The equation of state of the t–J model on the dimerized chain

Spin-½ electrons move on an infinite one-dimensional lattice with sites A and B in each cell, and the operators c are projected so that no site is doubly occupied. Each cell's bonds, with the far end's cell offset in brackets, are of two types:
  α (strong): A–B, with t = 1, J = 1
  β (weak): B–A(1), with t = 0.3, J = 0.09
Each site has two bonds.

  H = Σ_bonds [−t T_ij + J(S_i·S_j − (1/4) n_i n_j)],

with T_ij = Σ_σ (c†_iσ c_jσ + h.c.), n_i = n_i↑ + n_i↓ and S_i the spin at i. Let e(n) be the ground-state energy per site at n electrons per site. What do bounds on it prove about the chemical potential, the charge gap at n = 1/2 and phase separation?

Bounds are rounded outwards (lower ones down, upper ones up), the lines' intercepts down and trial values Φ up. Percentages come from the printed numbers.

Lower bounds come from Anderson's argument. In a symmetry-averaged state equivalent terms have equal means, so one cell of H − μ Σ n_i has the same mean as any cluster operator h with the same total coefficient for each type of term. That mean is at least the lowest level of h over all particle numbers. All sites are equivalent. The coefficients are optimized on the sites A0 B0 A1 B1 A2, and then on A0 B0 A1 B1 A2 B2 A3 B3 A4 B4, there with T_ij and S_i·S_j allowed on further pairs, in 6 s a point. Sites are named by position, so B1 is site B of cell 1. Upper bounds are from matrix-product states of bond dimension up to 56. The gap between the two is given relative to the energy that the upper bound gains over uncorrelated sites, filled at random.

At n = 1/2, with sites numbered from 1 as listed, the coefficients on five sites, at μ = −0.467, round to
  h = −0.277 T_12 − 0.723 T_34 − 0.174 T_23 − 0.126 T_45 + 0.4 S_1·S_2 + 0.6 S_3·S_4 + 0.046 S_2·S_3 + 0.044 S_4·S_5 − 0.054 n_1 n_2 − 0.196 n_3 n_4 − 0.0145 n_2 n_3 − 0.008 n_4 n_5 + 0.146 n_1 + 0.167 n_2 + 0.308 n_3 + 0.305 n_4 + 0.008 n_5.
With 0, 1, 2, … electrons the lowest levels are about 0.00, −0.46, −0.600, −0.600, −0.51, −0.09. The proved minimum gives e ≥ [−0.6000 − 0.467]/2 = −0.5335.

The table's other lower bounds, including all those on 10 sites, come from separate certificates that are not shown. Unless stated otherwise, what follows uses the better lower bound in each row. Each certificate holds at every density, as a line of slope μ below e(n).
n | lower bound, 5 sites | lower bound, 10 sites | upper bound | uncorrelated sites | gap | the better bound's line
1/6 | −0.2167 | −0.2121 | −0.2103 | −0.0038 | 0.87% | −0.0098 − 1.214n
1/4 | −0.3143 | −0.3073 | −0.3048 | −0.0085 | 0.84% | −0.0373 − 1.08n
1/3 | −0.4003 | −0.3918 | −0.3889 | −0.0151 | 0.78% | −0.0812 − 0.932n
1/2 | −0.5335 | −0.5274 | −0.5263 | −0.0341 | 0.22% | −0.2834 − 0.488n
2/3 | −0.5576 | −0.5488 | −0.5459 | −0.0606 | 0.60% | −0.5302 − 0.028n
3/4 | −0.5544 | −0.5468 | −0.5445 | −0.0766 | 0.49% | −0.5948 + 0.064n
5/6 | −0.5445 | −0.5384 | −0.5369 | −0.0946 | 0.34% | −0.6576 + 0.143n
Exactly, e(0) = 0.

Since e is convex, its slopes on either side of n lie between those of any chords to a lower and a higher density. The best chords give:
  n = 1/6: μ ≥ (−0.2121 − 0)/(1/6) ≥ −1.28 and μ ≤ (−0.3048 + 0.2121)/(1/12) ≤ −1.11
  n = 1/4: μ ≥ (−0.3073 + 0.2103)/(1/12) ≥ −1.17 and μ ≤ (−0.3889 + 0.3073)/(1/12) ≤ −0.97
  n = 1/3: μ ≥ (−0.3918 + 0.3048)/(1/12) ≥ −1.05 and μ ≤ (−0.5263 + 0.3918)/(1/6) ≤ −0.80
  n = 1/2: μ ≥ (−0.5274 + 0.3889)/(1/6) ≥ −0.84 and μ ≤ (−0.5459 + 0.5274)/(1/6) ≤ −0.11
  n = 2/3: μ ≥ (−0.5488 + 0.5263)/(1/6) ≥ −0.14 and μ ≤ (−0.5445 + 0.5488)/(1/12) ≤ 0.06
  n = 3/4: μ ≥ (−0.5468 + 0.5459)/(1/12) ≥ −0.02 and μ ≤ (−0.5369 + 0.5468)/(1/12) ≤ 0.12
  n = 5/6: μ ≥ (−0.5384 + 0.5445)/(1/12) ≥ 0.07
The charge gap at n = 1/2, the jump of the slope, is at most −0.11 + 0.84 = 0.73. Chords cannot show that it is positive.

If two densities coexist, e is linear between them. That rules out these pairs, and any that enclose them:
  0 and 1/4: mixed with weights 1/3 and 2/3, they have energy at least −0.2049, but e(1/6) ≤ −0.2103;
  1/6 and 1/3: mixed with weights 1/2 and 1/2, they have energy at least −0.3020, but e(1/4) ≤ −0.3048;
  1/4 and 1/2: mixed with weights 2/3 and 1/3, they have energy at least −0.3807, but e(1/3) ≤ −0.3889;
  1/3 and 2/3: mixed with weights 1/2 and 1/2, they have energy at least −0.4703, but e(1/2) ≤ −0.5263;
  1/2 and 3/4: mixed with weights 1/3 and 2/3, they have energy at least −0.5404, but e(2/3) ≤ −0.5459;
  2/3 and 5/6: mixed with weights 1/2 and 1/2, they have energy at least −0.5436, but e(3/4) ≤ −0.5445.

At a given μ the density minimizes e − μn. A line a + sn and a trial value Φ of e − μn then require a + (s − μ)n ≤ Φ.
  At μ = −0.9 the state with n = 1/3 reaches −0.0889, so n ≥ (−0.0889 + 0.0373)/(−1.08 + 0.9) ≥ 0.28 and n ≤ (−0.0889 + 0.2834)/(−0.488 + 0.9) ≤ 0.48.
  At μ = −0.7 the state with n = 1/2 reaches −0.1763, so n ≥ (−0.1763 + 0.0812)/(−0.932 + 0.7) ≥ 0.40 and n ≤ (−0.1763 + 0.2834)/(−0.488 + 0.7) ≤ 0.51.
  At μ = −0.4 the state with n = 1/2 reaches −0.3263, so n ≥ (−0.3263 + 0.2834)/(−0.488 + 0.4) ≥ 0.48 and n ≤ (−0.3263 + 0.5302)/(−0.028 + 0.4) ≤ 0.55.
  At μ = −0.1 the state with n = 2/3 reaches −0.4792, so n ≥ (−0.4792 + 0.2834)/(−0.488 + 0.1) ≥ 0.50 and n ≤ (−0.4792 + 0.5948)/(0.064 + 0.1) ≤ 0.71.